A one-dimensional mixture of four Bose gases with contact repulsion

Spinless particles fill an infinite line, with ħ = 1, total density 1 and pair potentials λc δ(x − x′). We bound the ground-state energy per particle, E, at λ = 0.05, 0.1, 0.5 and 10.

Species | Density | Mass | c with A | c with B | c with C | c with D
A (boson) | 0.6 | 1 | 4 | 3 | 4 | 4
B (boson) | 0.2 | 1 | 3 | 3 | 5 | 3
C (boson) | 0.1 | 1 | 4 | 5 | 5 | 2
D (boson) | 0.1 | 1 | 4 | 3 | 2 | 4

Bounds on E and e(γ) are rounded outwards (lower ones down, upper ones up). Gaps come from the printed numbers.

A Lieb–Liniger gas of density n, inverse mass μ and coupling g has the energy density μn³e(γ)/2, with γ = g/(μn). Here e rises from γ at weak coupling to π²/3, and is enclosed from its integral equation, at the unrounded γ. The lowest state of any symmetry is bosonic, so this is a lower bound for any set of species that share μ and g. Split H into such pieces, where the μ's of those that hold a species add to at most its 1/mass, and the g's of those that hold a pair to at most its λc. The pieces' energies add to a lower bound.

λ | Piece | n | μ | g | γ | e(γ) ≥ | Energy
0.05 | ABCD | 1 | 0.54 | 0.1 | 0.185 | 0.1535 | 0.04145
0.05 | ABD | 0.9 | 0.26 | 0.05 | 0.214 | 0.1747 | 0.01656
0.05 | AD | 0.7 | 0.196 | 0.05 | 0.364 | 0.2795 | 0.00940
0.05 | C | 0.1 | 0.46 | 0.15 | 3.26 | 1.418 | 0.00033
So E ≥ 0.0677. Unused coupling: AC 0.1, BC 0.15.
0.1 | ABCD | 1 | 0.55 | 0.2 | 0.364 | 0.2790 | 0.07673
0.1 | ABD | 0.9 | 0.27 | 0.1 | 0.412 | 0.3103 | 0.03054
0.1 | AD | 0.7 | 0.18 | 0.1 | 0.794 | 0.5337 | 0.01648
0.1 | C | 0.1 | 0.45 | 0.3 | 6.67 | 2.003 | 0.00045
So E ≥ 0.1242. Unused coupling: AC 0.2, BC 0.3.
0.5 | ABCD | 1 | 0.59 | 1 | 1.69 | 0.9391 | 0.2770
0.5 | ABD | 0.9 | 0.26 | 0.5 | 2.14 | 1.096 | 0.1039
0.5 | AD | 0.7 | 0.15 | 0.5 | 4.76 | 1.728 | 0.0445
0.5 | C | 0.1 | 0.41 | 1.5 | 36.6 | 2.958 | 0.0006
So E ≥ 0.426. Unused coupling: AC 1, BC 1.5.
10 | ABCD | 1 | 0.94 | 20 | 21.3 | 2.75329 | 1.29405
10 | ABC | 0.9 | 0.012 | 2 | 185 | 3.21995 | 0.01408
10 | ABD | 0.9 | 0.0473 | 7.97 | 187 | 3.22070 | 0.05553
10 | A | 0.6 | 0.0007 | 10.03 | 23900 | 3.28845 | 0.00025
10 | B | 0.2 | 0.0007 | 0.03 | 214 | 3.22931 | 0.00001
10 | C | 0.1 | 0.048 | 28 | 5830 | 3.28761 | 0.00008
10 | D | 0.1 | 0.0127 | 12.03 | 9470 | 3.28845 | 0.00002
So E ≥ 1.364. Unused coupling: AB 0.03, AC 18, AD 12.03, BC 28, BD 2.03.

From above, a group of species shares one Lieb–Liniger wavefunction, with μ averaged over its particles and g over its pairs. Groups that overlap are independent, and add the mean field λc n n′ for each two of their species. Separate domains divide the line; n is then the density inside one, and its energy is weighted by its share.

λ | Group | Domain (share) | n | μ | g | γ | e(γ) ≤ | Energy
0.05 | AB | 1 (0.81) | 80/81 | 1 | 0.178125 | 0.180 | 0.1500 | 0.05853
0.05 | C | 2 (0.19) | 10/19 | 1 | 0.25 | 0.475 | 0.3506 | 0.00486
0.05 | D | 2 (0.19) | 10/19 | 1 | 0.2 | 0.380 | 0.2899 | 0.00402
Mean field adds 0.00526, so E ≤ 0.0727.
0.1 | AB | 1 (0.81) | 80/81 | 1 | 0.35625 | 0.361 | 0.2772 | 0.10816
0.1 | C | 2 (0.19) | 10/19 | 1 | 0.5 | 0.950 | 0.6145 | 0.00851
0.1 | D | 2 (0.19) | 10/19 | 1 | 0.4 | 0.760 | 0.5158 | 0.00714
Mean field adds 0.01053, so E ≤ 0.1344.
0.5 | AB | 1 (0.81) | 80/81 | 1 | 57/32 | 1.80 | 0.9801 | 0.3824
0.5 | CD | 2 (0.19) | 20/19 | 1 | 1.625 | 1.54 | 0.8800 | 0.0975
So E ≤ 0.480.
10 | AB | 1 (0.8) | 1 | 1 | 35.625 | 35.6 | 2.951 | 1.1804
10 | CD | 2 (0.2) | 1 | 1 | 32.5 | 32.5 | 2.921 | 0.2921
So E ≤ 1.473.

Method | λ = 0.05 | λ = 0.1 | λ = 0.5 | λ = 10
E ≥, pieces of one species (0.03 s per λ) | 0.0311 | 0.0552 | 0.166 | 0.351
E ≥, pieces of up to two species (0.1 s) | 0.0500 | 0.0906 | 0.296 | 0.771
E ≥, pieces of up to three species (0.2 s) | 0.0631 | 0.1152 | 0.388 | 1.073
E ≥, pieces of up to four species (0.2 s) | 0.0677 | 0.1242 | 0.426 | 1.364
E ≤, all independent | 0.0822 | 0.1573 | 0.677 | 10.552
E ≤, one group | 0.0766 | 0.1414 | 0.498 | 1.481
E ≤, all apart | 0.0800 | 0.1473 | 0.513 | 1.487
E ≤, best grouping | 0.0727 | 0.1344 | 0.480 | 1.473
best gap/upper bound | 6.9% | 7.6% | 11% | 7.4%